Testing the pair occupations of five fermion modes

Let pᵢ = ⟨nᵢ⟩ and pᵢⱼ = ⟨nᵢnⱼ⟩, in percent. Does any state, with any mixture of particle numbers, have these values?
  (a) p₁ = 75, p₂ = 90, p₃ = 40, p₄ = 15, p₅ = 45, p₁₂ = 65, p₁₃ = 15, p₁₄ = 15, p₁₅ = 45, p₂₃ = 35, p₂₄ = 10, p₂₅ = 40, p₃₄ = 10, p₃₅ = 10, p₄₅ = 15
  (b) p₁ = 18, p₂ = 32, p₃ = 48, p₄ = 50, p₅ = 48, p₁₂ = 0, p₁₃ = 18, p₁₄ = 18, p₁₅ = 0, p₂₃ = 0, p₂₄ = 10, p₂₅ = 22, p₃₄ = 40, p₃₅ = 6, p₄₅ = 6
  (c) p₁ = 40, p₂ = 0, p₃ = 60, p₄ = 40, p₅ = 55, p₁₂ = 0, p₁₃ = 20, p₁₄ = 15, p₁₅ = 10, p₂₃ = 0, p₂₄ = 0, p₂₅ = 0, p₃₄ = 40, p₃₅ = 25, p₄₅ = 25
  (d) p₁ = 70, p₂ = 25, p₃ = 85, p₄ = 30, p₅ = 60, p₁₂ = 10, p₁₃ = 55, p₁₄ = 15, p₁₅ = 30, p₂₃ = 25, p₂₄ = 0, p₂₅ = 25, p₃₄ = 30, p₃₅ = 45, p₄₅ = 15

(a) A two-body density matrix must obey the N-representability conditions D, G and Q. Their diagonal parts say that a pair's four outcomes have nonnegative probabilities, pᵢⱼ, pᵢ − pᵢⱼ, pⱼ − pᵢⱼ and 100 − pᵢ − pⱼ + pᵢⱼ:
modes | both | first only | second only | neither
1 2 | 65 | 10 | 25 | 0
1 3 | 15 | 60 | 25 | 0
1 4 | 15 | 60 | 0 | 25
1 5 | 45 | 30 | 0 | 25
2 3 | 35 | 55 | 5 | 5
2 4 | 10 | 80 | 5 | 5
2 5 | 40 | 50 | 5 | 5
3 4 | 10 | 30 | 5 | 55
3 5 | 10 | 30 | 35 | 25
4 5 | 15 | 0 | 30 | 55
For three modes, the unknown ⟨nᵢnⱼnₖ⟩ cancels between opposite outcomes. All three agree with probability 100 − pᵢ − pⱼ − pₖ + pᵢⱼ + pᵢₖ + pⱼₖ (the T1 condition), and i alone differs with pᵢ − pᵢⱼ − pᵢₖ + pⱼₖ (T2):
modes | agree | each alone differs
1 2 3 | 10 | 30, 5, 55
1 2 4 | 10 | 5, 30, 55
1 2 5 | 40 | 5, 30, 25
1 3 4 | 10 | 55, 30, 5
1 3 5 | 10 | 25, 60, 5
1 4 5 | 40 | 30, 30, 0
2 3 4 | 10 | 55, 5, 30
2 3 5 | 10 | 25, 35, 30
2 4 5 | 15 | 55, 30, 0
3 4 5 | 35 | 35, 0, 30

All pass, and a mixture of occupations has these values: 25% 01100, 5% 10011, 5% 10100, 25% 11000, 30% 11001, 10% 11111.

(b) For pairs:
modes | both | first only | second only | neither
1 2 | 0 | 18 | 32 | 50
1 3 | 18 | 0 | 30 | 52
1 4 | 18 | 0 | 32 | 50
1 5 | 0 | 18 | 48 | 34
2 3 | 0 | 32 | 48 | 20
2 4 | 10 | 22 | 40 | 28
2 5 | 22 | 10 | 26 | 42
3 4 | 40 | 8 | 10 | 42
3 5 | 6 | 42 | 42 | 10
4 5 | 6 | 44 | 42 | 8
For triples:
modes | agree | each alone differs
1 2 3 | 20 | 0, 50, 30
1 2 4 | 28 | 10, 40, 22
1 2 5 | 24 | 40, 10, 26
1 3 4 | 60 | 22, 8, 10
1 3 5 | 10 | 6, 24, 60
1 4 5 | 8 | 6, 26, 60
2 3 4 | 20 | 62, 18, 0
2 3 5 | 0 | 16, 64, 20
2 4 5 | 8 | 6, 56, 30
3 4 5 | 6 | 8, 10, 76

All pass, and a mixture of occupations has these values: 20% 00001, 8% 00100, 16% 00110, 6% 00111, 22% 01001, 10% 01010, 18% 10110.

(c) For pairs:
modes | both | first only | second only | neither
1 2 | 0 | 40 | 0 | 60
1 3 | 20 | 20 | 40 | 20
1 4 | 15 | 25 | 25 | 35
1 5 | 10 | 30 | 45 | 15
2 3 | 0 | 0 | 60 | 40
2 4 | 0 | 0 | 40 | 60
2 5 | 0 | 0 | 55 | 45
3 4 | 40 | 20 | 0 | 40
3 5 | 25 | 35 | 30 | 10
4 5 | 25 | 15 | 30 | 30
For triples:
modes | agree | each alone differs
1 2 3 | 20 | 20, 20, 40
1 2 4 | 35 | 25, 15, 25
1 2 5 | 15 | 30, 10, 45
1 3 4 | 35 | 45, 15, 5
1 3 5 | 0 | 35, 25, 40
1 4 5 | 15 | 40, 10, 35
2 3 4 | 40 | 40, 20, 0
2 3 5 | 10 | 25, 35, 30
2 4 5 | 30 | 25, 15, 30
3 4 5 | 35 | 20, 0, 45

All pass, and a mixture of occupations has these values: 20% 00001, 15% 00100, 25% 00111, 10% 10000, 10% 10001, 5% 10100, 15% 10110.

(d) For pairs:
modes | both | first only | second only | neither
1 2 | 10 | 60 | 15 | 15
1 3 | 55 | 15 | 30 | 0
1 4 | 15 | 55 | 15 | 15
1 5 | 30 | 40 | 30 | 0
2 3 | 25 | 0 | 60 | 15
2 4 | 0 | 25 | 30 | 45
2 5 | 25 | 0 | 35 | 40
3 4 | 30 | 55 | 0 | 15
3 5 | 45 | 40 | 15 | 0
4 5 | 15 | 15 | 45 | 25
For triples:
modes | agree | each alone differs
1 2 3 | 10 | 30, 45, 15
1 2 4 | 0 | 45, 30, 25
1 2 5 | 10 | 55, 20, 15
1 3 4 | 15 | 30, 15, 40
1 3 5 | 15 | 30, 15, 40
1 4 5 | 0 | 40, 30, 30
2 3 4 | 15 | 30, 30, 25
2 3 5 | 25 | 20, 40, 15
2 4 5 | 25 | 15, 40, 20
3 4 5 | 15 | 25, 30, 30

All pass, and a mixture of occupations has these values: 15% 00111, 15% 01101, 15% 10001, 25% 10100, 5% 10101, 15% 10110, 10% 11101.